Three qubits on a triangle with Heisenberg exchange, and one mode with longitudinal coupling

With Pauli matrices X, Y, Z and an untruncated oscillator a, in units of a's quantum,
H = 1.5(Z₁ + Z₂ + Z₃) + 0.5(X₁X₂ + Y₁Y₂ + Z₁Z₂ + X₁X₃ + Y₁Y₃ + Z₁Z₃ + X₂X₃ + Y₂Y₃ + Z₂Z₃) + a†a + (0.5(Z₁ + Z₃) − Z₂)(a + a†).
Bound the ground energy E from below, by sums of squares and by constraints on the ground state's moments.

Bounds are rounded outwards (lower ones down, upper ones up). Gaps and percentages come from the printed numbers, unless stated otherwise.

H is real and commutes with Z₁Z₂Z₃ and the relabelling (3 → 1, 1 → 3). A Ritz state with up to 20 quanta gives E ≤ −6.16206471, which is S ≈ 3.16 below the uncoupled level at −3.000. Dropping the square A†A with A = 0.5(Z₁ + Z₃) − Z₂ + a leaves −1.5 + 1.5(Z₁ + Z₂ + Z₃) + 0.5(X₁X₂ + Y₁Y₂ + X₁X₃ + Y₁Y₃ + X₂X₃ + Y₂Y₃) + 1.5(Z₁Z₂ + Z₂Z₃), so E ≥ −6.4495, a gap of 0.091 S.

Any other squares A†A may be dropped too, if what remains acts on the qubits alone. Letting A combine a, a† and qubit operators of the same symmetry gives −6.1755, closing 95% of that gap. Further terms in A, the best pair first, with the runners-up in brackets:
Z₂a and Z₂a†: −6.162091, 99.99% closed (in their place, the pair with Z₁Z₃a would reach about −6.162091 and that with X₁X₃a −6.174877).

Pruned and rounded, such a certificate is H = R + Σ Qᵢⱼvᵢ†vⱼ, with Q positive semidefinite and given by its lower triangle:
v = (1, Z₂, Y₁Y₂ + Y₂Y₃, Z₁Z₂ + Z₂Z₃, a, a†, Z₂a, Z₂a†),
Q = [1.556; −0.313, 0.179; 0.321, −0.045, 0.071; −0.39, −0.063, −0.105, 0.275; −0.552, 0.078, −0.12, 0.18, 0.207; 0.552, −0.078, 0.12, −0.18, −0.206, 0.207; −0.444, −0.08, −0.12, 0.321, 0.207, −0.207, 0.377; −0.556, 0.08, −0.12, 0.179, 0.207, −0.207, 0.206, 0.209].
Expanding reproduces H's terms with oscillators, here up to adjoints and relabelling:
Z₁a: 0.321 + 0.179 = 0.5
Z₂a: −0.444 − 0.556 + 0.078 − 0.078 = −1
a†a: 0.207 + 0.207 + 0.377 + 0.209 = 1
a: −0.552 + 0.552 − 0.08 + 0.08 = 0
iY₁X₂a: −0.12 + 0.12 = 0
Y₁Y₂a: −0.12 + 0.12 = 0
Z₁Z₂a: 0.18 − 0.18 = 0
a²: −0.206 + 0.206 = 0
Z₂a²: 0.207 − 0.207 = 0
Z₂a†a: 2·0.207 − 2·0.207 = 0
What remains is R = −2.843 + 1.626(Z₁ + Z₃) + 2.54Z₂ + 0.29(X₁X₂ + X₂X₃) − 0.142(Y₁Y₂ + Y₂Y₃) + 1.28(Z₁Z₂ + Z₂Z₃) + 0.5X₁X₃ + 0.358Y₁Y₃ − 0.05Z₁Z₃, whose lowest eigenvalue gives E ≥ −6.191. This short version closes 90% of the first gap.

Allowing every A that is linear in the oscillator is the same as minimizing ⟨H⟩ over moments of degree 2 with all ⟨A†A⟩ ≥ 0, and gives −6.1620682. An eigenstate also has ⟨[H, O]⟩ = 0, which that optimum violates. Of the most violated cases, these four gain most, with shares from unrounded bounds:
[H, Y₁Y₂Z₃a] = −0.5Y₁Y₂ − 0.5iX₁Y₂Z₃ + iY₁X₂Z₃ − i(X₁Y₂a + Y₁X₂a − Y₁X₃a − Y₂X₃a) − 3i(X₁Y₂Z₃a + Y₁X₂Z₃a) − Y₁Y₂Z₃a − i(X₁Y₂Z₃a² + X₁Y₂Z₃a†a) + 2i(Y₁X₂Z₃a² + Y₁X₂Z₃a†a) has the mean −0.0018. Imposed alone, it closes 12% of what is left.
[H, X₁X₂a] = −iX₁Y₂ + 0.5iY₁X₂ − 0.5X₁X₂Z₃ − X₁X₂a + 3i(X₁Y₂a + Y₁X₂a) + i(X₁Y₂Z₃a − X₁Z₂Y₃a + Y₁X₂Z₃a − Z₁X₂Y₃a) − 2i(X₁Y₂a² + X₁Y₂a†a) + i(Y₁X₂a² + Y₁X₂a†a) has the mean 0.0018. Imposed alone, it closes 12% of what is left.
[H, Y₁Y₂a] = −0.5iX₁Y₂ + iY₁X₂ − 0.5Y₁Y₂Z₃ − 3i(X₁Y₂a + Y₁X₂a) − Y₁Y₂a − i(X₁Y₂Z₃a + Y₁X₂Z₃a − Y₁Z₂X₃a − Z₁Y₂X₃a) − i(X₁Y₂a² + X₁Y₂a†a) + 2i(Y₁X₂a² + Y₁X₂a†a) has the mean 0.0018. Imposed alone, it closes 12% of what is left.
[H, X₁X₂Z₃a] = −0.5X₁X₂ − iX₁Y₂Z₃ + 0.5iY₁X₂Z₃ + i(X₁Y₂a + Y₁X₂a − X₁Y₃a − X₂Y₃a) − X₁X₂Z₃a + 3i(X₁Y₂Z₃a + Y₁X₂Z₃a) − 2i(X₁Y₂Z₃a² + X₁Y₂Z₃a†a) + i(Y₁X₂Z₃a² + Y₁X₂Z₃a†a) has the mean −0.0018. Imposed alone, it closes 12% of what is left.
A ground state has ⟨O†[H, O]⟩ ≥ 0 as well, since O cannot lower its energy. One case limits the fourth moment:
O = a²: ⟨Z₁a†²a + Z₃a†²a − 2Z₂a†²a + 2a†²a²⟩ ≤ 0.

In the table O runs over the products whose commutator fits the degree, and ⟨Oᵢ†[H, Oⱼ]⟩ is a positive matrix. A row keeps the bound from a subset of its constraints if that came out higher.
constraints | moments | lower bound | gap/S | time
degree 2: squares | 67 | −6.1620682 | 1.1e-6 | 20 ms
and [H, O] | 67 | −6.16206556 | 2.7e-7 | 20 ms
and O†[H, O] | 67 | −6.16206556 | 2.7e-7 | 90 ms
degree 4: squares alone | 161 | −6.1620681 | 1.1e-6 | 80 ms
and O†[H, O] for O = a² | 161 | −6.16206536 | 2.1e-7 | 90 ms
and [H, O] | 161 | −6.16206501 | 9.5e-8 | 0.1 s
and O†[H, O] | 161 | −6.16206501* | 9.5e-8 | 2 s
*Proved, but the solver was too inaccurate to tell whether these constraints give more.
Squares of degree 4 alone gain nothing beyond numerical accuracy, as their quartic terms cannot cancel. The solver's residuals are bounded with the ground state's ‖aᵏψ‖ ≤ 2ᵏ, which follows from taking those powers for O. Maximizing ⟨H⟩ under the last row's constraints gives E ≤ −3.99 with no trial state.

With ⟨H⟩ held below the Ritz bound, the sixth row encloses these moments of the equal mixture of ground states:
moment | first row's optimum (uncertified) | proved
⟨Z₁⟩ | −0.986 | [−0.9860, −0.9859]
⟨Z₂⟩ | 0.972 | [0.9719, 0.9720]
⟨X₁X₂⟩ | −0.161 | [−0.1614, −0.1613]
⟨Y₁Y₂⟩ | −0.161 | [−0.1614, −0.1613]
⟨Z₁Z₂⟩ | −0.986 | [−0.9860, −0.9859]
⟨X₁X₃⟩ | 0.014 | [0.0140, 0.0141]
⟨Y₁Y₃⟩ | 0.014 | [0.0140, 0.0141]
⟨Z₁Z₃⟩ | 0.972 | [0.9719, 0.9720]
⟨Z₁a⟩ | −1.934 | [−1.9340, −1.9339]